Six particles with a power-law potential in one dimension: the lowest level of each permutation symmetry

Six particles of equal mass move in the one-dimensional continuum at zero total momentum, with H = Σpᵢ²/2m + Σv(rᵢⱼ) over 15 pairs and v(r) = r⁶. Units are ħ = m = 1. Functions of their positions are sorted by Young diagrams, from the symmetric [6] to the antisymmetric [1,1,1,1,1,1]. Bound the bottom E of the spectrum for each diagram. Which orderings follow?

Bounds and ranges are rounded outwards (lower ends down, upper ends up). Gaps come from the printed numbers.

Pairs. At zero total momentum H is the sum over pairs of ap² + v with a = 2/6 (Hall–Post), so an even pair is above that operator's lowest even level, and an odd pair above its lowest odd one. These are at least 0.502 and 1.903. On average, even pairs outnumber odd ones by the diagram's content, Σ(column − row).
Stars. H is also half the sum, over each choice of a central particle, of the others moving independently around it in ap² + v with a = 1/5 (Lévy-Leblond). They must fill its levels as if each column of the diagram were one kind of fermion. Let Fₙ be the sum of the lowest n, and F′ₙ the same for particles that must vanish at the centre, which see each odd level twice. A column of length n then contributes [(6 − n)Fₙ + nF′ₙ₋₁]/2. The lowest states are at or above 0.342, 1.297, 2.713, 4.466, 6.494 and 8.762.
diagram | content | even, odd pairs | pairs: E ≥ | star sum | stars: E ≥
[6] | 15 | 15, 0 | 7.53 | 15 F₁ | 5.13
[5,1] | 9 | 12, 3 | 11.73 | 2 F₂ + F′₁ + 10 F₁ | 7.99
[4,2] | 5 | 10, 5 | 14.53 | 4 F₂ + 2 F′₁ + 5 F₁ | 10.86
[4,1,1] | 3 | 9, 6 | 15.93 | 1.5 F₃ + 1.5 F′₂ + 7.5 F₁ | 12.98
[3,3] | 3 | 9, 6 | 15.93 | 6 F₂ + 3 F′₁ | 13.72
[3,2,1] | 0 | 7.5, 7.5 | 18.03 | 1.5 F₃ + 1.5 F′₂ + 2 F₂ + F′₁ + 2.5 F₁ | 15.84
[3,1,1,1] | −3 | 6, 9 | 20.13 | F₄ + 2 F′₃ + 5 F₁ | 24.64
[2,2,2] | −3 | 6, 9 | 20.13 | 3 F₃ + 3 F′₂ | 20.83
[2,2,1,1] | −5 | 5, 10 | 21.54 | F₄ + 2 F′₃ + 2 F₂ + F′₁ | 27.51
[2,1,1,1,1] | −9 | 3, 12 | 24.34 | 0.5 F₅ + 2.5 F′₄ + 2.5 F₁ | 37.32
[1,1,1,1,1,1] | −15 | 0, 15 | 28.54 | 3 F′₅ | 60.86
Stars beat pairs for [3,1,1,1], [2,2,2], [2,2,1,1], [2,1,1,1,1] and [1,1,1,1,1,1].

Upper bounds come from one determinant for each column, a product that has exactly that symmetry because the columns fill nested sets of oscillator orbitals, the lowest being exp(−r²/2s). With Q quanta, their internal kinetic energy is (Q + 2.5)/2s, and their potential energy is a sum of Talmi integrals Iₖ, the means of v in the densities r²ᵏ exp(−r²/2s). As v is convex in r², any tangent α + λr² lies below it, and that solvable problem bounds E from the same side (envelope theory). The gap to the best lower bound is relative to the trial state's kinetic energy.
diagram | Q | ⟨V⟩ | s | E ≤ | envelope: E ≥ | gap
[6] | 0 | 15I₀ | 0.207 | 8.04 | 4.08 | 8.4%
[5,1] | 1 | 12I₀ + 3I₁ | 0.185 | 12.60 | 6.76 | 9.2%
[4,2] | 2 | (39/4)I₀ + (9/2)I₁ + (3/4)I₂ | 0.172 | 17.44 | 9.85 | 22%
[4,1,1] | 3 | (69/8)I₀ + (45/8)I₁ − (9/8)I₂ + (15/8)I₃ | 0.153 | 23.94 | 13.32 | 45%
[3,3] | 3 | (33/4)I₀ + (9/2)I₁ + (9/4)I₂ | 0.163 | 22.53 | 13.32 | 39%
[3,2,1] | 4 | (111/16)I₀ + (111/16)I₁ − (27/16)I₂ + (45/16)I₃ | 0.148 | 29.26 | 17.11 | 51%
[3,1,1,1] | 6 | (43/8)I₀ + (595/64)I₁ − (141/16)I₂ + (485/32)I₃ − (175/16)I₄ + (315/64)I₅ | 0.128 | 44.25 | 25.59 | 56%
[2,2,2] | 6 | (321/64)I₀ + (129/16)I₁ − (81/32)I₂ + (45/16)I₃ + (105/64)I₄ | 0.136 | 41.78 | 25.59 | 52%
[2,2,1,1] | 7 | (135/32)I₀ + (651/64)I₁ − 9I₂ + (465/32)I₃ − (315/32)I₄ + (315/64)I₅ | 0.126 | 50.22 | 30.24 | 53%
[2,1,1,1,1] | 10 | a sum up to I₇ | 0.11 | 75.69 | 45.64 | 53%
[1,1,1,1,1,1] | 15 | a sum up to I₉ | 0.0969 | 120.40 | 75.60 | 50%

What follows. The bounds order 43 of the 55 pairs of diagrams, through chains of these steps: [6] is below [5,1]; [5,1] is below [4,2], [4,1,1] and [3,3]; [4,2] is below [3,2,1], [3,1,1,1] and [2,2,2]; [4,1,1] and [3,3] are below [3,1,1,1], [2,2,2] and [2,2,1,1]; [3,2,1] is below [2,2,1,1] and [2,1,1,1,1]; [3,1,1,1] and [2,2,2] are below [2,1,1,1,1] and [1,1,1,1,1,1]; and more. The step from [6] to [5,1] costs between 3.6 and 5.1.